A spin glass with unequal bonds on the diamond lattice, repeating every 16 sites

The infinite diamond lattice has sites (0,0,0), (1,1,1), repeated with periods (2,2,0), (2,0,2) and (0,2,2), with metric R² = x² + y² + z². Spins σ = ±1 have H = −Σ J σσ′, with bonds on the pairs at R² = 3. The couplings have periods (4,4,0), (4,0,4) and (0,4,4). A cell's sites are a (0,0,0), b (2,2,0), c (1,1,1), d (3,3,1), e (2,0,2), f (0,2,2), g (4,2,2), h (2,4,2), i (3,1,3), j (1,3,3), k (5,3,3), l (3,5,3), m (2,2,4), n (4,4,4), o (3,3,5), p (5,5,5). Two letters name a bond, which may cross into the next cell. Unless listed, J = 1.

Sample 1: J = −1 on ad, bk, hl; J = 2 on ac, bd, bl, ce, fl, fo, hp, im, ln, mp; J = −3 on ai, ei; J = 3 on aj, dg, gp, np.
Sample 2: J = −1 on ce, dg; J = −2 on mo, no; J = 2 on ac, bd, bk, gp, hl; J = 3 on ai, dh, eo, fj, hp, jm.
Sample 3: J = −1 on eo, fl, hj, mo, mp; J = −2 on ac; J = 2 on aj, hp, im, no; J = −3 on bk, gk; J = 3 on ai, bc, dg, jm, kn.
Sample 4: J = −1 on hj, ln; J = −2 on ei; J = 2 on aj, cf, ek, eo, kn; J = −3 on no; J = 3 on bl, ce, dh, fl, jm, mp.

Bound each sample's ground-state energy per cell, E₀, over all configurations of the infinite lattice.

Per cell, E = −S + 2W, where S is the sum of the strengths |J|, and W is that sum over the broken (positive) terms. A loop with a negative product of J is frustrated: it must break a bond. If such loops are weighted so that those through each term add to at most its strength, their total weight is at most W. Those tried here repeat no letter, and loops must close in the infinite lattice.

Sample 1 has S = 54. Its shortest candidates have 6 terms (acblhj, acekgd, acfomi, adblfj, adgpmj, aigphj, bceigd, bcfonk, bdhpnk, bkeofl, ceimjf, dgknlh, eigpno, eimpnk, flhpmo, hjmonl), and the best weights give W ≥ 11/2. Breaking ad, cf, gi, hl in every cell and bk, ek, kn in 1/2 of the cells would pay for these, but gives acbkgphj only 1/2 of a break. Allowing up to 8 terms (48 candidates) gives 6.
The certificate puts weight 1/2 on acfomi, acblhj, adblfj, adgpmj, bdhpnk, bkeofl, eimpnk, eigpno, flhpmo, aigpnofj, bceimjhd, ceimpnlf. So E₀ ≥ −54 + 2·6 = −42.
Setting σ = +1 only on i breaks ad, bk, gi, hl, im, so W = 6 and E₀ = −42. The shortest loops proved 92% of W. A ground state can break terms with spare strength only at zero density, and here these are ac, ai, aj, bd, bl, ce, dg, ei, gk, gp, hp, ln, np.

Sample 2 has S = 51. Its shortest candidates have 6 terms (acfomi, adgpmj, bcfonk, bdgpnl, ceimjf, ceknlf, dgimjh, dgknlh, eigpno, ekgpmo, fjhpno, flhpmo), and the best weights give W ≥ 4.
The certificate puts weight 1/2 on ceimjf, ceknlf, dgknlh, dgimjh, eigpno, ekgpmo, fjhpno, flhpmo. So E₀ ≥ −51 + 2·4 = −43.
Setting σ = +1 only on e, o breaks dg, ei, ek, fo, so W = 4 and E₀ = −43. Strength is spare on ac, ad, ai, aj, bc, bd, bk, bl, dh, eo, fj, gp, hl, hp, jm, mo, no.

Sample 3 has S = 51. Its shortest candidates have 6 terms (acbkgi, aceomj, adbkei, adblfj, adgpmj, adhpmi, aieofj, aigphj, bceonl, bcfjhd, bcfonk, bdhpnk, bkeofl, ceknlf, dgimjh, dgknlh, eigpno, eimpnk, fjhpno, flhpmo), and the best weights give W ≥ 6.
The certificate puts weight 1 on aceomj, acbkgi, adblfj, bcfonk, dgknlh, eimpnk. So E₀ ≥ −51 + 2·6 = −39.
Setting σ = +1 only on a, d, g, h, l, and reversing all spins with each step of (4,0,4) or (0,4,4), breaks bd, fo, gi, ln, mo, mp, so W = 6 and E₀ = −39. Strength is spare on ai, bc, bk, dg, gk, gp, hj, hp, im, jm, no.

Sample 4 has S = 52. Its shortest candidates have 6 terms (acblhj, adbkei, aieofj, aigphj, bceigd, bcfjhd, bcfonk, bdgpnl, ceimjf, ceknlf, dgimjh, dgknlh, eimpnk, fjmpnl, gimonk, hjmonl), and the best weights give W ≥ 4.
The certificate puts weight 1 on acblhj, adbkei, fjmpnl, gimonk. So E₀ ≥ −52 + 2·4 = −44.
Setting σ = −1 only on a, c, e, f, j, m, o, and reversing all spins with each step of (4,4,0), breaks ai, bc, im, ln, so W = 4 and E₀ = −44. Strength is spare on aj, bl, ce, cf, dg, dh, ei, ek, eo, fl, fo, gp, hp, jm, kn, mp, no.

All this took 0.3 s, with the cell's loops already listed.